The spin of seven strongly repelling electrons on an eight-dot piece of the triangular lattice

The dots, with one orbital each, lie on a triangular grid:

   1
 2   3   4   5
       6   7
         8

The 12 nearest-neighbour bonds are 1–2–3–4–5, 6–7–8, 1–3, 3–6, 4–6, 4–7, 5–7 and 6–8. The Hamiltonian is H = −t Σ hᵢⱼ + U Σ nᵢ↑nᵢ↓, where hᵢⱼ = Σσ (c†ᵢσ cⱼσ + h.c.) hops along a bond. Here t = 1, so energies are in units of t.

This finite Hubbard model holds seven electrons, and E(S) is its lowest energy with total spin S. Which spin does the ground state have at large U, and from which U on can that be proved?

Each U that suffices for the proof is rounded up, as are bounds marked ≤. Ratios come from the printed numbers.

The one-electron levels are −3.33822, −1.88494, −0.61803, 0, 1, 1.37828, 1.61803 and 1.84488. The fully polarized state fills the lowest seven, for an energy of −1.8449 at any U. There is one hole, and the product of the matrix elements −t is negative around the loop through dots 1, 2 and 3, so Nagaoka's sign condition fails. Let T be the hopping, P project on states with no doubly occupied dot, and Q = 1 − P. At U = ∞ only PTP is left.

S | multiplets in P | in Q | lowest of T | lowest of PTP
1/2 | 112 | 2240 | −11.6824 | −2.9188
3/2 | 112 | 1232 | −10.0644 | −2.8125
5/2 | 48 | 168 | −6.8011 | −2.6393
7/2 | 8 | 0 | −1.8449 | −1.8449

The doublet wins at U = ∞, and since that state feels no repulsion, its energy E* ≈ −2.9188 is an upper bound at every U. For another spin, let γ be the height of PTP above E*, and κ the depth of T below E*, so that Q(H − E*)Q ≥ U − κ. With B = QTP, the Schur complement shows that this spin lies above E* once U > κ + ‖B(PTP − E*)⁻¹B†‖, and more crudely once U > κ + ‖B‖²/γ. For S = 3/2 the crude value is about 7.1456 + 22.20/0.1063. Keeping all of QHQ gives the exact U at which the spin passes E*. Each value is rounded up and verified (2.2 s in all), and covers every larger U. S = 7/2 has no states in Q, and stays above E*.

S | κ | γ | ‖B‖² | U that suffices: crude | with the resolvent | with all of QHQ
3/2 | 7.1456 | 0.1063 | 22.20 | 216 | 199 | 191
5/2 | 3.8823 | 0.2795 | 14.72 | 56.6 | 55.6 | 50.3

So the ground state is a doublet for every U ≥ 191. The crude test asks for 1.13 times that, and the resolvent for 1.04 times. The doublet's own energy is lower at finite U, and an upper bound found at one U holds for all smaller U. Using it in place of E* extends the proof a step at a time.

from U | E(1/2) ≤ | first other spin to reach it | proved down to U
191 | −3.0475 | 3/2 | 86.2
86.2 | −3.2026 | 3/2 | 51.8
51.8 | −3.3882 | 3/2 | 35
35 | −3.6075 | 3/2 | 25.1
25.1 | −3.8677 | 3/2 | 18.7
18.7 | −4.1718 | 3/2 | 14.2
14.2 | −4.5318 | 3/2 | 11
11 | −4.9389 | 3/2 | 8.49

Together these prove S = 1/2 for all U ≥ 8.49, where we stop. Uncertified values of E(S) − E*, for the spins that depend on U, are:

U | S = 1/2 | S = 3/2 | S = 5/2
5 | −3.729 | −3.056 | −1.735
10 | −2.191 | −1.746 | −0.946
20 | −1.177 | −0.882 | −0.391
50 | −0.486 | −0.298 | −0.001
100 | −0.245 | −0.096 | 0.137
200 | −0.123 | 0.005 | 0.208
500 | −0.049 | 0.066 | 0.251

Other electron numbers N < 8 go the same way.

N | E* | other S | κ | γ | ‖B‖² | U with the resolvent | with all of QHQ
2 | −5.5587 (S = 0) | 1 | −0.3355 | 0.3355 | 0.00 | 0 | 0
3 | −6.7553 (S = 1/2) | 3/2 | −0.9141 | 0.9141 | 0.00 | 0 | 0
4 | −6.7497 (S = 0) | 1 | 2.4297 | 0.2040 | 15.94 | 64.8 | 59
4 | the same | 2 | −0.9085 | 0.9085 | 0.00 | 0 | 0
5 | −6.2904 (S = 1/2) | 3/2 | 2.8890 | 0.6051 | 15.89 | 27.8 | 22.4
5 | the same | 5/2 | −1.4492 | 1.4492 | 0.00 | 0 | 0
6 | −4.9495 (S = 1) | 0 | 6.7329 | 0.0090 | 26.13 | 2728 | 2719
6 | the same | 2 | 3.2299 | 0.3588 | 15.76 | 45.5 | 40
6 | the same | 3 | −1.4866 | 1.4866 | 0.00 | 0 | 0